Order of two Bloch levels at Y in an orthorhombic lattice with space group Pcc2

A particle in the infinite continuum has H = −∇² + V, with

V = −0.3 C₁ − 0.4 C₂ + 0.2 C₃ + 0.6 C₄
C₁ = cos x
C₂ = cos y
C₃ = sin 2z
C₄ = sin x sin y cos z

The coordinates are the phases bᵢ·r of the cell's reciprocal basis, so ∇² = ∂x² + 1.5∂y² + 0.5∂z², with energies in units of ħ²b₁²/2m. Reciprocal vectors G = (h, j, l) have integer entries, and |G|² = h² + 1.5j² + 0.5l².

At Bloch vector k = (0, 1/2, 0), sector A is even under (x, y, z) → (−x, y, z + π) and (x, −y, z + π). Sector B is even under (−x, y, z + π), and odd under (−x, −y, z). Bound their lowest levels, E_A and E_B, and Δ = E_B − E_A.

Bounds are rounded outwards (lower ones down, upper ones up). Percentages, and bounds on Δ for this V, come from the printed numbers.

Term by term V ≥ −(0.3×1 + 0.4×1 + 0.2×1 + 0.6×1) = −1.5, and subdividing the cell proves V ≥ v = −0.932.

Sector A has symmetrized waves of kinetic energy 0.375, 1.375, 1.875, …, of which eleven are needed.

function | kinetic energy t | mean square
f₁ = cos(y/2) | 0.375 | 1/2
f₂ = cos x cos(y/2) | 1.375 | 1/4
f₃ = sin x sin(y/2) cos z | 1.875 | 1/8
f₄ = cos(y/2) sin 2z | 2.375 | 1/4
f₅ = cos x cos(y/2) sin 2z | 3.375 | 1/8
f₆ = cos(3y/2) | 3.375 | 1/2
f₇ = cos 2x cos(y/2) | 4.375 | 1/4
f₈ = cos x cos(3y/2) | 4.375 | 1/4
f₉ = sin 2x sin(y/2) cos z | 4.875 | 1/8
f₁₀ = sin x sin(3y/2) cos z | 4.875 | 1/8
f₁₁ = sin 2x sin(3y/2) cos z | 7.875 | 1/8

C₁f₁ = f₂
C₂f₁ = (1/2) f₁ + (1/2) f₆
C₃f₁ = f₄
C₄f₁ = (1/2) f₃ + (1/2) f₁₀
Vf₁ = −0.2 f₁ − 0.3 f₂ + 0.3 f₃ + 0.2 f₄ − 0.2 f₆ + 0.3 f₁₀
C₁f₂ = (1/2) f₁ + (1/2) f₇
C₂f₂ = (1/2) f₂ + (1/2) f₈
C₃f₂ = f₅
C₄f₂ = (1/4) f₉ + (1/4) f₁₁
Vf₂ = −0.15 f₁ − 0.2 f₂ + 0.2 f₅ − 0.15 f₇ − 0.2 f₈ + 0.15 f₉ + 0.15 f₁₁

So f₁ has energy θ = 0.375 − 0.2 = 0.175, and squared couplings (after normalization) w₂ = 0.3²/2 = 0.045, w₃ = 0.3²/4 = 0.0225, w₄ = 0.2²/2 = 0.02, w₆ = 0.2² = 0.04 and w₁₀ = 0.3²/4 = 0.0225. Orthogonal to f₁ and f₂, H ≥ t + v ≥ 1.875 − 0.932 = 0.943. So E = 0.069 is a lower bound if the Schur complement of H − E on f₁ and f₂ is nonnegative. Each other function lowers that by at most the product of its couplings over t + v − E, which leaves 1/2 × [[a, b], [b, c]], with
a = 0.106 − 0.0225/0.874 − 0.02/1.374 − 0.04/2.374 − 0.0225/3.874 ≥ 0.043
c = 0.553 − 0.01/2.374 − 0.03125/3.374 − 0.005625/3.874 − 0.005625/6.874 ≥ 0.5372
b = −0.15
As a > 0 and ac ≥ b², E_A ≥ 0.069. From above, f₁ + u f₂ has energy (0.175 − 0.3 u + 0.5875 u²)/(1 + 0.5 u²), and u = 0.29 gives E_A ≤ 0.132.

Sector B starts at t = 0.375, 1.375, 1.875, …, of which eleven are needed.

function | t | mean square
g₁ = sin(y/2) | 0.375 | 1/2
g₂ = cos x sin(y/2) | 1.375 | 1/4
g₃ = sin x cos(y/2) cos z | 1.875 | 1/8
g₄ = sin(y/2) sin 2z | 2.375 | 1/4
g₅ = cos x sin(y/2) sin 2z | 3.375 | 1/8
g₆ = sin(3y/2) | 3.375 | 1/2
g₇ = cos 2x sin(y/2) | 4.375 | 1/4
g₈ = cos x sin(3y/2) | 4.375 | 1/4
g₉ = sin 2x cos(y/2) cos z | 4.875 | 1/8
g₁₀ = sin x cos(3y/2) cos z | 4.875 | 1/8
g₁₁ = sin 2x cos(3y/2) cos z | 7.875 | 1/8

C₁g₁ = g₂
C₂g₁ = −(1/2) g₁ + (1/2) g₆
C₃g₁ = g₄
C₄g₁ = (1/2) g₃ − (1/2) g₁₀
Vg₁ = 0.2 g₁ − 0.3 g₂ + 0.3 g₃ + 0.2 g₄ − 0.2 g₆ − 0.3 g₁₀
C₁g₂ = (1/2) g₁ + (1/2) g₇
C₂g₂ = −(1/2) g₂ + (1/2) g₈
C₃g₂ = g₅
C₄g₂ = (1/4) g₉ − (1/4) g₁₁
Vg₂ = −0.15 g₁ + 0.2 g₂ + 0.2 g₅ − 0.15 g₇ − 0.2 g₈ + 0.15 g₉ − 0.15 g₁₁

Here θ = 0.375 + 0.2 = 0.575, and w₂ = 0.3²/2 = 0.045, w₃ = 0.3²/4 = 0.0225, w₄ = 0.2²/2 = 0.02, w₆ = 0.2² = 0.04 and w₁₀ = 0.3²/4 = 0.0225. Keeping g₁ and g₂, with E = 0.442 below 1.875 − 0.932:
a = 0.133 − 0.0225/0.501 − 0.02/1.001 − 0.04/2.001 − 0.0225/3.501 ≥ 0.0416
c = 0.5665 − 0.01/2.001 − 0.03125/3.001 − 0.005625/3.501 − 0.005625/6.501 ≥ 0.5486
b = −0.15
As a > 0 and ac ≥ b², E_B ≥ 0.442. From above, g₁ + u g₂ has energy (0.575 − 0.3 u + 0.7875 u²)/(1 + 0.5 u²), and u = 0.29 gives E_B ≤ 0.532.

So far 0.31 ≤ Δ ≤ 0.463, which already puts A lower. Now let P project on a sector's n functions of least kinetic energy, listed above or not. Ritz's upper bound ignores the rest. Schur's lower bound keeps the couplings to them, but lowers V to −0.932 among them. Aronszajn's lowers W = V + 0.932 ≥ 0 to WP(PWP)⁻¹PW, and also bounds the second level, which Temple's inequality needs.

sector | n | Ritz (upper) | Schur | Aronszajn | Temple | (upper − best lower)/splitting | time
A | 1 | 0.18 | 0.01 | 0.03 | −0.21 | 39% | 5 ms
A | 4 | 0.121 | 0.084 | 0.086 | 0.040 | 9.0% | 5 ms
A | 9 | 0.1005 | 0.0922 | 0.0925 | 0.0712 | 2.1% | 5 ms
A | 23 | 0.09400 | 0.09380 | 0.09381 | 0.09273 | 0.049% | 6 ms
A | 51 | 0.0938296 | 0.0938271 | 0.0938272 | 0.0938012 | 0.00062% | 11 ms
B | 1 | 0.58 | 0.25 | 0.29 | −1.25 | 75% | 5 ms
B | 4 | 0.514 | 0.464 | 0.467 | 0.418 | 12% | 5 ms
B | 9 | 0.4874 | 0.4811 | 0.4812 | 0.4665 | 1.6% | 5 ms
B | 23 | 0.48258 | 0.48238 | 0.48238 | 0.48130 | 0.051% | 7 ms
B | 51 | 0.4824088 | 0.4824070 | 0.4824070 | 0.4823879 | 0.00046% | 11 ms

Hence 0.3885774 ≤ Δ ≤ 0.3885816, and A is lower. Among all the levels at this k (uncertified), E_A is band 1 and E_B is band 2.

First-order perturbation theory gives Δ = 0.4. Second order gives 0.175 − 0.045/1 − 0.0225/1.5 − 0.02/2 − 0.04/3 − 0.0225/4.5 ≈ 0.0867 for A, which is provably too low, by about 1.8% of |Δ|. For B it gives 0.575 − 0.045/1 − 0.0225/1.5 − 0.02/2 − 0.04/3 − 0.0225/4.5 ≈ 0.4867, which is provably too high, by about 1.1% of |Δ|.

By Hellmann–Feynman, ⟨C⟩ is a level's slope in that term's amplitude. The means in the converged states are uncertified, and the last column is proved.

term | mean in f₁ | in state A | in g₁ | in state B | Δ without the term
C₁ | 0 | 0.27 | 0 | 0.27 | [0.387, 0.388]
C₂ | 1/2 | 0.55 | −1/2 | −0.41 | [−0.000001, 0.000001]
C₃ | 0 | −0.10 | 0 | −0.10 | [0.388, 0.389]
C₄ | 0 | −0.05 | 0 | −0.08 | [0.398, 0.399]